Ground-state phase diagram of the Ising model on the triangular bilayer

The infinite triangular bilayer consists of the integer points (x, y, z) with z = 0 or 1, with metric R² = x² + xy + y² + z². Each site has a spin σ = ±1, and H = Σ J σᵢσⱼ, counting each pair once, with couplings labelled by symmetry class.

class | R² | example | pairs per site
1 | 1 | (0,0,0) to (1,0,0), Δz = 0 | 3
1′ | 1 | (0,0,0) to (0,0,1), Δz = ±1 | 1/2
2 | 2 | (0,0,0) to (1,0,1) | 3
4′ | 4 | (0,0,0) to (1,1,1), Δz = ±1 | 3

Bound the ground-state energy per site, E₀, for all real J₁, J₁′, J₂ and J₄′.

With spatial averages C = ⟨σᵢσⱼ⟩, the energy per site is E = 3J₁C₁ + (1/2)J₁′C₁′ + 3J₂C₂ + 3J₄′C₄′. An inequality that holds in every state of a small cluster can be averaged over all the cluster's symmetry images. That makes it a linear constraint on these moments in any configuration, periodic or not. Below, a, b, c, … are the values on a cluster's sites, in order, and brackets give the classes of their pairs.

On the right triangle a (0,0,0), b (1,0,0), c (0,0,1) [ab in class 1; ac in 1′; bc in 2], ⟨(b+c−a)²⟩ = 3 − 2C₁ − 2C₁′ + 2C₂ ≥ 1, as the sum is odd, so L₁ = 1 − C₁ − C₁′ + C₂ ≥ 0.
On the triangle a (0,0,0), b (1,0,0), c (1,1,1) [ab in 1; bc in 2; ac in 4′], (a−b+c)² ≥ 1 gives L₂ = 1 − C₁ − C₂ + C₄′ ≥ 0.
On the sites of L₂, (b+c−a)² ≥ 1 gives L₃ = 1 − C₁ + C₂ − C₄′ ≥ 0.
On the sites of L₁, (a−b+c)² ≥ 1 gives L₄ = 1 − C₁ + C₁′ − C₂ ≥ 0.
On (0,0,0), (0,1,0), (1,0,1) [ab in 1; ac, bc in 2], (a+b−c)² ≥ 1 gives L₅ = 1 + C₁ − 2C₂ ≥ 0.
On the sites of L₅, (a+b+c)² ≥ 1 gives L₆ = 1 + C₁ + 2C₂ ≥ 0.
On (0,0,0), (1,0,0), (0,1,0) [all pairs in class 1], (a+b+c)² ≥ 1 gives L₇ = 1 + 3C₁ ≥ 0.
On the tetrahedron a (0,0,1), b (0,0,0), c (2,−1,1), d (1,1,0) [ab in 1′; bc, cd, da in 4′], one of a = b, b ≠ c, c ≠ d, d ≠ a must fail. Their failure rates obey (1 − C₁′)/2 + 3(1 + C₄′)/2 ≥ 1, or L₈ = 2 − C₁′ + 3C₄′ ≥ 0.
On the sites of L₈, one of a ≠ b, b = c, c = d, d = a must fail. Their failure rates obey (1 + C₁′)/2 + 3(1 − C₄′)/2 ≥ 1, or L₉ = 2 + C₁′ − 3C₄′ ≥ 0.
On a (0,0,0), b (1,0,0), c (0,1,0), d (0,0,1), e (1,0,1) [ab, ac, bc, de in 1; ad, be in 1′; ae, bd, cd, ce in 2], ⟨(a+b+c−d−e)²⟩ = 5 + 8C₁ − 4C₁′ − 8C₂ ≥ 1, so L₁₀ = 1 + 2C₁ − C₁′ − 2C₂ ≥ 0.
On the sites of L₁₀, ⟨(a+b+c+d+e)²⟩ = 5 + 8C₁ + 4C₁′ + 8C₂ ≥ 1, so L₁₁ = 1 + 2C₁ + C₁′ + 2C₂ ≥ 0.
On a (0,0,0), b (1,0,0), c (0,1,0), d (1,0,1), e (1,1,1) [ab, ac, bc, de in 1; bd in 1′; ad, be, cd, ce in 2; ae in 4′], ⟨(a+b+c−d−e)²⟩ = 5 + 8C₁ − 2C₁′ − 8C₂ − 2C₄′ ≥ 1, so L₁₂ = 2 + 4C₁ − C₁′ − 4C₂ − C₄′ ≥ 0.
On the sites of L₁₂, ⟨(a+b+c+d+e)²⟩ = 5 + 8C₁ + 2C₁′ + 8C₂ + 2C₄′ ≥ 1, so L₁₃ = 2 + 4C₁ + C₁′ + 4C₂ + C₄′ ≥ 0.
On a (0,0,0), b (1,0,0), c (2,0,0), d (0,1,0), e (1,−1,1), f (1,0,1), g (0,1,1), k (1,1,1), add these lines, whose means follow the arrows:
  ab + fk − (bc + ef) → 0, in class 1
  −2dg → −2C₁′
  −(ae + af + ag + bg + bk + ck + df + dk) − 2(be + cf) → −12C₂
  2(ce + cg + de) → 6C₄′
Over 2⁸ states the least sum is −8, so L₁₄ = 4 − C₁′ − 6C₂ + 3C₄′ ≥ 0.
On the sites of L₁₄, add:
  ab + fk − (bc + ef) → 0, in class 1
  2dg → 2C₁′
  2(be + cf) + ae + af + ag + bg + bk + ck + df + dk → 12C₂
  −2(ce + cg + de) → −6C₄′
Over 2⁸ states the least sum is −8, so L₁₅ = 4 + C₁′ + 6C₂ − 3C₄′ ≥ 0.

These enclose a polytope with 12 vertices. As E is linear, its least value at a vertex bounds E₀ from below.

vertex | k with Lₖ = 0 | C₁ | C₁′ | C₂ | C₄′ | E
I | 1, 2, 3, 4, 5, 9, 10, 12, 14 | 1 | 1 | 1 | 1 | (6J₁ + J₁′ + 6J₂ + 6J₄′)/2
II | 1, 2, 3, 4, 6, 8, 11, 13, 15 | 1 | −1 | −1 | −1 | (6J₁ − J₁′ − 6J₂ − 6J₄′)/2
III | 1, 6, 7, 8, 10, 13 | −1/3 | 1 | −1/3 | −1/3 | (J₁′ − 2J₁ − 2J₂ − 2J₄′)/2
IV | 4, 5, 7, 9, 11, 12 | −1/3 | −1 | 1/3 | 1/3 | (2J₂ + 2J₄′ − 2J₁ − J₁′)/2
V | 1, 3, 6, 7, 9, 10, 12, 15 | −1/3 | 1 | −1/3 | 1 | (J₁′ + 6J₄′ − 2J₁ − 2J₂)/2
VI | 6, 7, 11, 13 | −1/3 | 1/3 | −1/3 | 1/3 | (J₁′ + 6J₄′ − 6J₁ − 6J₂)/6
VII | 5, 7, 10, 12 | −1/3 | −1/3 | 1/3 | −1/3 | (6J₂ − 6J₁ − J₁′ − 6J₄′)/6
VIII | 2, 4, 5, 7, 8, 11, 13, 14 | −1/3 | −1 | 1/3 | −1 | (2J₂ − 2J₁ − J₁′ − 6J₄′)/2
IX | 1, 2, 8, 10, 14 | 1/3 | 1 | 1/3 | −1/3 | (2J₁ + J₁′ + 2J₂ − 2J₄′)/2
X | 3, 4, 9, 11, 15 | 1/3 | −1 | −1/3 | 1/3 | (2J₁ − J₁′ − 2J₂ + 2J₄′)/2
XI | 6, 7, 9, 11, 15 | −1/3 | 1/3 | −1/3 | 7/9 | (J₁′ + 14J₄′ − 6J₁ − 6J₂)/6
XII | 5, 7, 8, 10, 14 | −1/3 | −1/3 | 1/3 | −7/9 | (6J₂ − 6J₁ − J₁′ − 14J₄′)/6

Periodic structures realize these:
I: σ = +1 everywhere.
II: σ = −1 only where z ≡ 1 mod 2 (2-site cell).
III: σ = −1 only where y ≡ 0 mod 2 (4-site cell).
IV: σ = −1 only where y + z ≡ 0 mod 2 (4-site cell).
V: σ = −1 only where x − y ≡ 0 mod 3 (6-site cell).
VI: σ = −1 only at (0,0,0), (1,0,0), (0,0,1), with periods (1,1,0), (−1,2,0) (6-site cell).
VII: σ = +1 only where x − y + z ≡ 0 mod 3 (6-site cell).
VIII: σ = −1 only at (0,0,0), (1,0,1), (0,1,1), with periods (1,1,0), (−1,2,0) (6-site cell).
IX: σ = −1 only where y ≡ 0, 1 mod 4 (8-site cell).
X: σ = −1 only where y + 2z ≡ 0, 1 mod 4 (8-site cell).
XI: σ = −1 only where x − y + 3z ≡ 0, 1, 3 mod 6 (12-site cell).
XII: σ = −1 only at (0,0,0), (1,0,0), (0,2,0), (0,0,1), (2,0,1), (0,1,1), with periods (1,1,0), (3,−3,0) (12-site cell).

As all 12 are realized, the bound is always exact. A realized vertex is a ground state wherever no adjacent vertex (in brackets) is lower, for example:
X: 2J₁ + J₁′ + 4J₂ + 2J₄′ ≥ 0 (I), J₁ ≥ J₂ + 2J₄′ (II), J₂ ≥ J₁ (IV), J₁′ + 2J₄′ ≥ 2J₁ (V), J₁′ + 2J₄′ ≥ 3J₁ (XI).
XI: 6J₁ ≥ J₁′ + 3J₂ + 8J₄′ (II), 3J₂ ≥ J₁′ + 2J₄′ (IV), J₁′ + 2J₄′ ≥ 0 (V), J₄′ ≤ 0 (VI), 3J₁ ≥ J₁′ + 2J₄′ (X).
XII: 6J₁ + J₁′ + 3J₂ + 8J₄′ ≥ 0 (I), J₁′ + 2J₄′ ≥ 3J₂ (III), J₄′ ≥ 0 (VII), J₁′ + 2J₄′ ≤ 0 (VIII), 3J₁ + J₁′ + 2J₄′ ≥ 0 (IX).

The last table starts from the box in which each moment has its own range, and admits the Lₖ by cluster size. It counts the region's vertices and those that a structure realizes. The searches whose results were kept took 0.3 s, with candidate clusters and inequalities already listed.

inequalities | vertices | realized | relative volume
none | 16 | 2 | 11.7
up to 3 sites | 12 | 4 | 1.78
up to 4 sites | 14 | 8 | 1.39
up to 5 sites | 14 | 12 | 1.003
up to 8 sites | 12 | 12 | 1.000